SU(2) electrons at fillings 1/5, 4/5 and 4/3 of the n = 1 Landau level, between two metal gates

Electrons with two degenerate flavours on the infinite plane are confined to the n = 1 Landau level, with ν particles per flux quantum. Lengths are in magnetic lengths ℓ, and energies in e²/ℓ. Metal planes lie at distance 1 on both sides. The pair potential is v(r) = Σⱼ (−1)ʲ/√(r² + 4j²), summed over all integers j, with transform v̂(k) = 2π tanh(k)/k. The level's form factor is F = 1 − (1/2)x, with x = k². We bound ε, the least interaction energy per particle less the uniform mean field, over all flavour states, in this projected model.

Bounds are rounded outwards: lower ones and their terms down, and upper ones (the trial states' energies) up. Gaps and percentages come from the printed numbers.

The guiding centres Rⱼ have a structure factor s = ⟨|Σⱼ exp(ik·Rⱼ)|²⟩/N ≥ 0, averaged over angles and without the mean density's peak. Write x = k² and [f] = ∫s f exp(−x/2) dx. A particle has on average aₘ = 2ν − 2(−1)ᵐ + [Lₘ] ≥ 0 partners of relative angular momentum m, with Laguerre's Lₘ(x). Swapping a pair's flavours gives −(−1)ᵐ, so the SU(2) generators' structure factor, also nonnegative, has moments [Lₘ]′ = 3 − (3/2)aₘ for even m and −3 + (1/2)aₘ for odd m. Pairs of holes can't be negative in number either, so aₘ ≥ 12 − 12/ν for odd m and 4 − 4/ν for even m. With U = (1 − (1/2)x)² v̂/(4π), ε = ε₀ + [U]/2, where ε₀ = −½∫U exp(−x/2) dx = −0.25385, rounded down. Since s ≥ 0, any W ≤ U has [W] ≤ [U], and any Y ≥ 0 has [Y] ≥ 0. A certificate is a W whose moment the constraints bound from below. Interval arithmetic proves each inequality for all x > 0.

ν = 1/5.
W = 0.14L₀ + 0.03L₁ + 0.11L₂ + 0.02L₃ = 0.3 − 0.31x + 0.17x²/2 − 0.02x³/6 ≤ U

x | 0.5 | 1 | 1.8 | 4 | 7.6 | 10 | 15
U | 0.2422 | 0.0952 | 0.0032 | 0.2410 | 1.411 | 2.521 | 5.450
W | 0.1658 | 0.0717 | −0.0020 | 0.2067 | 1.390 | 2.367 | 3.525

So [W] = 0.4 − 0.6ν + 0.14a₀ + 0.03a₁ + 0.11a₂ + 0.02a₃, and ε ≥ −0.25385 + 0.14000 = −0.11385.

ν = 4/5.
W = 0.079635L₀ + 0.07826L₂ + 0.00461L₃ = 0.162505 − 0.17035x + 0.09209x²/2 − 0.00461x³/6 ≤ U
Y = 0.00001L₀ ≥ 0

x | 0.5 | 1 | 2.1 | 4 | 7 | 10 | 18.5
U | 0.2422 | 0.0952 | 0.0008 | 0.2410 | 1.169 | 2.521 | 7.909
W | 0.0887 | 0.0374 | 0.0007 | 0.1687 | 0.9627 | 2.295 | 7.905
Y | 0.00001 | 0.00001 | 0.00001 | 0.00001 | 0.00001 | 0.00001 | 0.00001

So [W] − [Y]′ = 0.30654 − 0.32501ν + 0.07965a₀ + 0.07826a₂ + 0.00461a₃, and ε ≥ −0.25385 + 0.02326 = −0.23059.

ν = 4/3.
W = 0.09L₀ + 0.088L₂ + 0.008L₃ = 0.186 − 0.2x + 0.112x²/2 − 0.008x³/6 ≤ U

x | 0.5 | 1 | 2.1 | 4 | 7 | 12.8
U | 0.2422 | 0.0952 | 0.0008 | 0.2410 | 1.169 | 4.069
W | 0.0998 | 0.0407 | 0.0006 | 0.1967 | 1.073 | 4.005

So [W] = 0.046 + 0.09(a₀ − 1) + 0.088(a₂ − 1) + 0.008(a₃ − 3), and ε ≥ −0.25385 + 0.02300 = −0.23085.

Upper bounds come from Hartree–Fock states with full flavours and one partly filled. Uniform occupation f of a flavour gives its particles fε₀. Three crystals that converged poorly are left out.

State | ν = 1/5 | ν = 4/5 | ν = 4/3
uniform occupation | −0.0507 | −0.2030 | −0.2115
stripes | −0.0805 (period 5) | −0.2105 (period 5) | −0.2191 (period 4.8)
triangular Wigner crystal | −0.0906 | −0.2130 (of holes) | −0.2195
triangular crystal of 2-particle bubbles | – | – | −0.2191

Optimized lower bounds follow, first from the pair constraints up to a given m, and last with one group of them left out.

Constraints | ν = 1/5 | ν = 4/5 | ν = 4/3 | Time
s ≥ 0 alone | −0.2539 | −0.2539 | −0.2539 | –
m ≤ 1 | −0.2539 | −0.2539 | −0.2539 | 0.03 s
m ≤ 3 | −0.1083 | −0.2306 | −0.2305 | 0.04 s
m ≤ 5 | −0.0984 | −0.2283 | −0.2305 | 0.09 s
m ≤ 7 | −0.0973 | −0.2282 | −0.2305 | 0.1 s
m ≤ 11 | −0.0973 | −0.2280 | −0.2304 | 0.1 s
m ≤ 15 | −0.0972 | −0.2280 | −0.2304 | 0.2 s
m ≤ 19 | −0.0972 | −0.2277 | −0.2304 | 0.3 s
m ≤ 19 without aₘ ≥ 0 | −0.2539 | −0.2539 | −0.2304 | –
m ≤ 19 without the flavour channel | −0.0972 | −0.2280 | −0.2304 | –
m ≤ 19 without hole pairs | – | – | −0.2539 | –

With gaps relative to the best trial energy:
At ν = 1/5, −0.0972 ≤ ε ≤ −0.0906 (7.3%); at maximal polarization, the pair constraints of the one partly filled flavour give ε ≥ −0.0971.
At ν = 4/5, −0.2277 ≤ ε ≤ −0.2130 (6.9%); at maximal polarization, the pair constraints of the one partly filled flavour give ε ≥ −0.2147.
At ν = 4/3, −0.2304 ≤ ε ≤ −0.2195 (5.0%); at maximal polarization, the pair constraints of the one partly filled flavour give ε ≥ −0.2253.

The first amplitudes at the relaxations' optima are uncertified, and 0 means under 0.0005.

m | 0 | 1 | 2 | 3 | 4 | 5 | 6 | 7
pseudopotential Vₘ | 0.210 | 0.0696 | 0.143 | 0.0416 | 0.0176 | 0.00836 | 0.00428 | 0.00231
ν = 1/5: aₘ with pair constraints | 0 | 0 | 0 | 0 | 0 | 0 | 0 | 0
in the best trial state | 0 | 0.01 | 0 | 0.17 | 0 | 0.71 | 0 | 1.39
ν = 4/5: aₘ with pair constraints | 0 | 3.08 | 0 | 1.03 | 3.93 | 0.40 | 0.08 | 4.78
in the best trial state | 0 | 3.00 | 0 | 3.04 | 0 | 3.18 | 0 | 3.35
ν = 4/3: aₘ with pair constraints | 1.00 | 4.17 | 1.00 | 3.00 | 2.83 | 3.96 | 1.00 | 3.98